How densely can bosons fill a Landau level with some angular momenta forbidden?

Bosons with two flavours occupy one Landau level of the infinite plane, with magnetic length 1, and m is a pair's relative angular momentum. We bound the greatest filling ν, in particles per flux quantum, at which (a) no pair has m = 0 or 2; (b) no pair has m = 0, 3 or 4; (c) no pair has m = 0, 2, 4 or 5.

Ceilings on ν are rounded up, and ratios come from the printed numbers.

The guiding centres Rⱼ have a structure factor s = ⟨|Σⱼ exp(ik·Rⱼ)|²⟩/N ≥ 0, averaged over angles and without the mean density's peak. Write x = k² and [f] = ∫s f exp(−x/2) dx. A particle has on average aₘ = 2ν − 2(−1)ᵐ + [Lₘ] ≥ 0 partners of relative angular momentum m, with Laguerre's Lₘ(x). Swapping a pair's flavours gives (−1)ᵐ, so the SU(2) generators' structure factor, also nonnegative, has moments [Lₘ]′ = 3 + (1/2)aₘ for even m and −3 − (3/2)aₘ for odd m. A nonnegative function has a nonnegative moment, and adding amplitudes until only ν is left caps ν. Interval arithmetic proves each inequality for all x ≥ 0.

(a) a₀ = a₂ = 0. Halperin's state, with powers 4 (like) and 3 (unlike), reaches ν = 2/7.
W = 0.5255L₀ + 0.219L₁ + 0.216L₂ + 0.057L₃ − 0.008L₄ − 0.011L₅ = 0.9985 − 0.735x + 0.229x²/2 + 0.085x³/6 − 0.063x⁴/24 + 0.011x⁵/120 ≥ 0
Y = 0.277L₀ + 0.146L₁ + 0.086L₂ + 0.038L₃ + 0.016L₄ = 0.563 − 0.496x + 0.296x²/2 − 0.102x³/6 + 0.016x⁴/24 ≥ 0

x | 0.5 | 1 | 2 | 2.7 | 2.9 | 4 | 7 | 10
W | 0.661 | 0.390 | 0.061 | 0.001 | 0.009 | 0.219 | 1.561 | 2.182
Y | 0.350 | 0.199 | 0.038 | 0.004 | 0.002 | 0.030 | 0.113 | 0.070

So 0 ≤ [W] + [Y]′ + 0.011a₅ = 1.522 − 1.997ν, and ν ≤ 0.7622.

(b) a₀ = a₃ = a₄ = 0. Halperin's state, with powers 6 (like) and 5 (unlike), reaches ν = 2/11.
W = 0.935L₀ + 0.02L₃ + 0.03L₄ = 0.985 − 0.18x + 0.24x²/2 − 0.14x³/6 + 0.03x⁴/24 ≥ 0
Y = 0.01L₀ ≥ 0

x | 0.5 | 1 | 2 | 2.8 | 4 | 7.7 | 9.5 | 17.4
W | 0.922 | 0.903 | 0.938 | 0.986 | 1.012 | 0.455 | 0.281 | 25.84
Y | 0.010 | 0.010 | 0.010 | 0.010 | 0.010 | 0.010 | 0.010 | 0.010

So 0 ≤ [W] + [Y]′ = 1.92 − 1.97ν, and ν ≤ 0.9747.

(c) a₀ = a₂ = a₄ = a₅ = 0. Laughlin's Π(zᵢ − zⱼ)⁶, in one flavour, reaches ν = 1/6.
W = 0.4075L₀ + 0.228L₁ + 0.179L₂ + 0.099L₃ + 0.073L₄ + 0.021L₅ − 0.0035L₆ − 0.005L₇ = 0.999 − 1.224x + 0.9665x²/2 − 0.356x³/6 − 0.0495x⁴/24 + 0.105x⁵/120 − 0.0385x⁶/720 + 0.005x⁷/5040 ≥ 0
Y = 0.249L₀ + 0.152L₁ + 0.106L₂ + 0.066L₃ + 0.04L₄ + 0.018L₅ + 0.007L₆ = 0.638 − 0.854x + 0.829x²/2 − 0.546x³/6 + 0.235x⁴/24 − 0.06x⁵/120 + 0.007x⁶/720 ≥ 0

x | 0.5 | 1 | 2 | 2.1 | 4 | 7.4 | 7.5 | 10
W | 0.500 | 0.198 | 0.001 | 0.001 | 0.203 | 0.017 | 0.016 | 1.074
Y | 0.304 | 0.117 | 0.001 | 0.001 | 0.064 | 0.004 | 0.005 | 0.187

So 0 ≤ [W] + [Y]′ + 0.005a₇ = 1.124 − 1.998ν, and ν ≤ 0.5626.

Optimized ceilings on ν follow, first from the pair constraints up to a given m, and last with one group of them left out.

Constraints | (a) | (b) | (c) | Time
m ≤ 2 | 1.0001 | – | – | 0.03 s
m ≤ 3 | 1.0001 | – | – | 0.03 s
m ≤ 4 | – | 0.9434 | – | 0.03 s
m ≤ 5 | 0.7527 | 0.9434 | 0.6668 | 0.05 s
m ≤ 7 | 0.7078 | 0.9167 | 0.5534 | 0.07 s
m ≤ 11 | 0.6873 | 0.9007 | 0.5151 | 0.09 s
m ≤ 15 | 0.6817 | 0.8985 | 0.5085 | 0.1 s
m ≤ 19 | 0.6810 | 0.8981 | 0.5059 | 0.2 s
m ≤ 19 without aₘ ≥ 0 | 0.7648 | 0.9200 | 0.5604 | –
m ≤ 19 without the flavour channel | 1.0001 | 0.9432 | 0.7519 | –

So the greatest filling lies (a) between 2/7 and 0.6810, a ratio of 2.38; (b) between 2/11 and 0.8981, a ratio of 4.94; (c) between 1/6 and 0.5059, a ratio of 3.04. With pair constraints alone, the relaxations' optima begin with these uncertified amplitudes, where 0 means under 0.0005:

m | 0 | 1 | 2 | 3 | 4 | 5 | 6 | 7 | 8 | 9
(a) aₘ | 0 | 2.22 | 0 | 0.17 | 5.09 | 0 | 1.40 | 0.48 | 4.46 | 0
(b) aₘ | 0 | 2.31 | 3.70 | 0 | 0 | 2.24 | 6.76 | 0 | 0 | 0
(c) aₘ | 0 | 1.46 | 0 | 0.98 | 0 | 0 | 6.31 | 0 | 0.56 | 0